Sharing out the kinetic energy in H₈⁷⁺ as a twisted square prism

Nuclei 1–4 (charge 1) are at height z = 1.25, 1.75 from the z axis, at azimuths 45/4°, 405/4°, 765/4° and 1125/4°; nuclei 5–8 (charge 1) are at height z = −1.25, 1.75 from the z axis, at azimuths −45/4°, 315/4°, 675/4° and 1035/4°. They are held fixed. An electron in ℝ³, at distances r₁, …, r₈ from them, has H = −½Δ − 1/r₁ − … − 1/r₈ in atomic units. How well do fragments of fewer than 8 nuclei bound its ground energy E from below?

Bounds are rounded outwards (lower ones down, upper ones up). Gaps, and the percentages of them closed, come from the printed bounds.

The point group D₄ makes all 8 sites equivalent. The distances are
site | to 1 | to 2 | to 3 | to 4 | to 5 | to 6 | to 7 | to 8
1 | 0 | 2.47 | 3.5 | 2.47 | 2.59 | 3.17 | 4.25 | 3.84

If H is an average of Hamiltonians with charges on fewer sites, E is at least the average of their ground energies, since H's ground state is a trial state for each of these fragments. If each fragment's weight is shared among its images under D₄, it's enough to match the total charge 8 on {1–8}. Single atoms do best with charge 8 each, which gives E ≥ −32. For more sites, a search with linear programs picks weights, and charges in steps of 0.5. Beyond pairs it skips some sets of sites, favouring the most spread out. Pairs are certified in spheroidal coordinates, larger fragments by Birman–Schwinger.

With nearest-neighbour pairs:
−½Δ − 4/r₁ − 4/r₂ (sites 2.47 apart) ≥ −9.63, weight 1
Its images average to H, so E ≥ −9.63.

With all pairs:
−½Δ − 4/r₁ − 4/r₇ (sites 4.25 apart) ≥ −8.95, weight 1
Its images average to H, so E ≥ −8.95.

With triples:
−½Δ − 2.5/r₁ − 2.5/r₃ − 2.5/r₆ (sites 3.5, 3.17, 3.84 apart) ≥ −4.72, weight 2/3
−½Δ − 3/r₁ − 3/r₃ − 3/r₆ ≥ −6.47, weight 1/3
The charges add up: (2/3)(7.5) + (1/3)(9) = 8 on {1–8}. So E ≥ −(2/3)(4.72) − (1/3)(6.47) ≥ −5.31.

With quadruples:
−½Δ − 2/r₁ − 2/r₃ − 2/r₆ − 2/r₈ (sites 3.5, 3.17, 3.84, 3.84, 3.17, 3.5 apart) ≥ −3.85, weight 1
Its images average to H, so E ≥ −3.85.

With quintuples:
−½Δ − 1.5/r₁ − 1.5/r₂ − 1.5/r₃ − 1.5/r₅ − 1.5/r₈ (sites 2.47 or more apart) ≥ −3.39, weight 4/5
−½Δ − 2/r₁ − 2/r₂ − 2/r₃ − 2/r₅ − 2/r₈ ≥ −4.96, weight 1/5
The charges add up: (4/5)(7.5) + (1/5)(10) = 8 on {1–8}. So E ≥ −(4/5)(3.39) − (1/5)(4.96) ≥ −3.71.

With sextuples:
−½Δ − 1/r₁ − 1/r₂ − 1/r₃ − 1/r₅ − 1/r₇ − 1/r₈ (sites 2.47 or more apart) ≥ −2.45, weight 1/3
−½Δ − 1.5/r₁ − 1.5/r₂ − 1.5/r₃ − 1.5/r₅ − 1.5/r₇ − 1.5/r₈ ≥ −3.95, weight 2/3
The charges add up: (1/3)(6) + (2/3)(9) = 8 on {1–8}. So E ≥ −(1/3)(2.45) − (2/3)(3.95) ≥ −3.45.

All 8 nuclei together, with 15 Sturmian shells each, give −3.2867 ≤ E ≤ −3.2838 in 2.4 s. Gaps are measured from −3.2838.
fragments | site sets tried | lower | gap/(−E) | previous gap closed | added time
atoms | 1 | −32 | 874% | – | –
nearest-neighbour pairs | 1 | −9.63 | 193% | 78% | 50 ms
all pairs | 6 | −8.95 | 173% | 11% | 0.2 s
triples | 4 | −5.31 | 62% | 64% | 12 s
quadruples | 4 | −3.85 | 17% | 72% | 7.0 s
quintuples | 4 | −3.71 | 13% | 25% | 10 s
sextuples | 4 | −3.45 | 5.1% | 61% | 11 s

By weight, the chosen pairs are 4.25 apart, against 3.18 over all 28 pairs. Searching again without one pair and its equivalents takes −8.95 to −9.05 for {1,7}. The pair bound lets each fragment choose its own state, with these uncertified moments:
state | ⟨−½Δ⟩ | ⟨1/r⟩ at 1–8
{1,7}, charges 4, 4 | 8.00 | 2.12
all 8 | 0.41 | 0.462
On average they pay 8.00 of kinetic energy for 17.0 of attraction, where the real state pays 0.41 for 3.7.

The nuclei repel by at least 9.166, so the −9.63 from nearest-neighbour pairs, unlike the atoms' bound, puts this geometry above −0.5, the energy of hydrogen and 7 distant bare nuclei.